19 particles with the logarithmic repulsion −ln r in a periodic 2D cell

19 identical classical particles lie in a periodic cell of area 19, which is a √3 : 2 rectangle. They and their images interact by v(r) = −ln r, in a uniform neutralizing background. Enclose e₀, the least value of the energy per particle e.

Bounds, including those on the frustration, are rounded outwards (lower ones down, upper ones up). Gaps come from the printed bounds.

The edges are 4.056, 4.684, and the wave exp(2πik·x) with indices (n₁ n₂) has k² = q/65.818, where q = 4n₁² + 3n₂². Take Ewald's split v = s + w with s = ½E₁(πr²), and let a hat denote the Fourier transform. Then e = b + ½ Σ s(r) + ½ Σ m ŵ(k). The first sum is over a particle's partners and images, averaged over particles, and the second over k ≠ 0, with m = |Σ exp(2πik·x)|²/361. The constant is b = [−ŝ(0) − w(0)]/2 = −0.680486. Both sums are nonnegative, so e₀ ≥ −0.6805.

A Bravais lattice fits if its reciprocal basis has integer indices with determinant ±19. The best found are:
basis | q | first three r (partners) | ½ Σ s | ½ Σ m ŵ | e, at most
(4 1) (1 5) | 67, 79 | 1.009 (2), 1.096 (2), 1.13 (2) | 0.009449 | 0.011706 | −0.65933
(1 4) (4 −3) | 52, 91 | 0.889 (2), 1.176 (2), 1.251 (2) | 0.01465 | 0.01909 | −0.6467
(3 2) (2 −5) | 48, 91 | 0.854 (2), 1.176 (2), 1.389 (2) | 0.0179 | 0.0238 | −0.6387
(2 −3) (3 5) | 43, 111 | 0.808 (2), 1.299 (2), 1.304 (2) | 0.02355 | 0.03223 | −0.6247
None of 304 numerical descents beats the first.

Following Delsarte and Yudin, move a function g(x) = Σ g_k cos(2πk·x)/19 from the first sum to the second. Both stay nonnegative if g lies below s summed over images and g_k ≥ −ŵ(k), and the bound rises by [g₀ − g(0)]/2. Linear programs find g, and Taylor bounds on boxes prove the inequality. Gaps are relative to the 0.0212 between b and the upper bound. Unused waves have g_k = 0, so their ½ Σ m ŵ is dropped, which is listed for the best trial on the same scale. The relaxed (dual) optimum can give an unused wave an impossible m ≤ −0.002, and the first with k² < 5.5 is named.
q up to | waves | lower bound | gap | dropped | violated | seconds
19 | 20 | −0.6777 | 87% | 55% | m(0 3) = −0.032 | 0.2
43 | 40 | −0.6729 | 64% | 55% | m(0 4) = −0.32 | 0.3
67 | 64 | −0.6702 | 51% | 25% | m(5 0) = −0.036 | 0.4
147 | 134 | −0.66016 | 3.9% | under 0.1% | m(5 4) = −0.15 | 0.2
219 | 202 | −0.65981 | 2.3% | under 0.1% | m(7 4) = −0.0057 | 1.1
331 | 298 | −0.65980 | 2.2% | under 0.1% | m(6 8) = −0.035 | 1.0
So −0.65980 ≤ e₀ ≤ −0.65933.

Some waves of the best certificate, with m averaged over those related by symmetry (uncertified; 0 means zero within the solvers' tolerance):
indices | number | q | k | ŵ | ŵ + g_k | m, relaxed | m, trial
(0 1) | 2 | 3 | 0.213 | 3.03 | 3.02 | 0 | 0
(1 0) | 2 | 4 | 0.247 | 2.16 | 2.16 | 0 | 0
(1 1) | 4 | 7 | 0.326 | 1.07 | 1.06 | 0 | 0
(3 1) | 4 | 39 | 0.770 | 0.0417 | 0.0262 | 0 | 0
(2 3) | 4 | 43 | 0.808 | 0.0313 | 0.0161 | 0 | 0
(0 4) | 2 | 48 | 0.854 | 0.0221 | 0.00792 | 0 | 0
(3 2) | 4 | 48 | 0.854 | 0.0221 | 0.0102 | 0 | 0
(1 4) | 4 | 52 | 0.889 | 0.0168 | 0.00453 | 0 | 0
(3 3) | 4 | 63 | 0.978 | 0.00822 | 0 | 0.066 | 0
(2 4) | 4 | 64 | 0.986 | 0.00771 | 0 | 0.036 | 0
(4 0) | 2 | 64 | 0.986 | 0.00771 | 0 | 0.031 | 0
(4 1) | 4 | 67 | 1.009 | 0.00639 | 0 | 0.17 | 0.50
(0 5) | 2 | 75 | 1.067 | 0.00389 | 0 | 0.42 | 0
(4 2) | 4 | 76 | 1.075 | 0.00366 | 0 | 0.36 | 0
(1 5) | 4 | 79 | 1.096 | 0.00305 | 0 | 0.25 | 0.50
(3 4) | 4 | 84 | 1.130 | 0.00226 | 0 | 0.28 | 0.50
(2 5) | 4 | 91 | 1.176 | 0.00150 | 0.00046 | 0 | 0
(4 3) | 4 | 91 | 1.176 | 0.00150 | 0 | 0.13 | 0
(5 0) | 2 | 100 | 1.233 | 0.000886 | 0 | 0.0028 | 0
(5 1) | 4 | 103 | 1.251 | 0.000745 | 0.00067 | 0 | 0
(5 6) | 4 | 208 | 1.778 | 2.46×10⁻⁶ | 0.00017 | 0 | 0.50
Over all waves, and from unrounded values, the trial's ½ Σ (ŵ + g_k) m is 39% of the gap, with 38% from (5 6), and its pairs' s − g is the rest.

The infinite triangular crystal has e = −0.660559. This cell provably frustrates it, by between 0.00075 and 0.0013 per particle.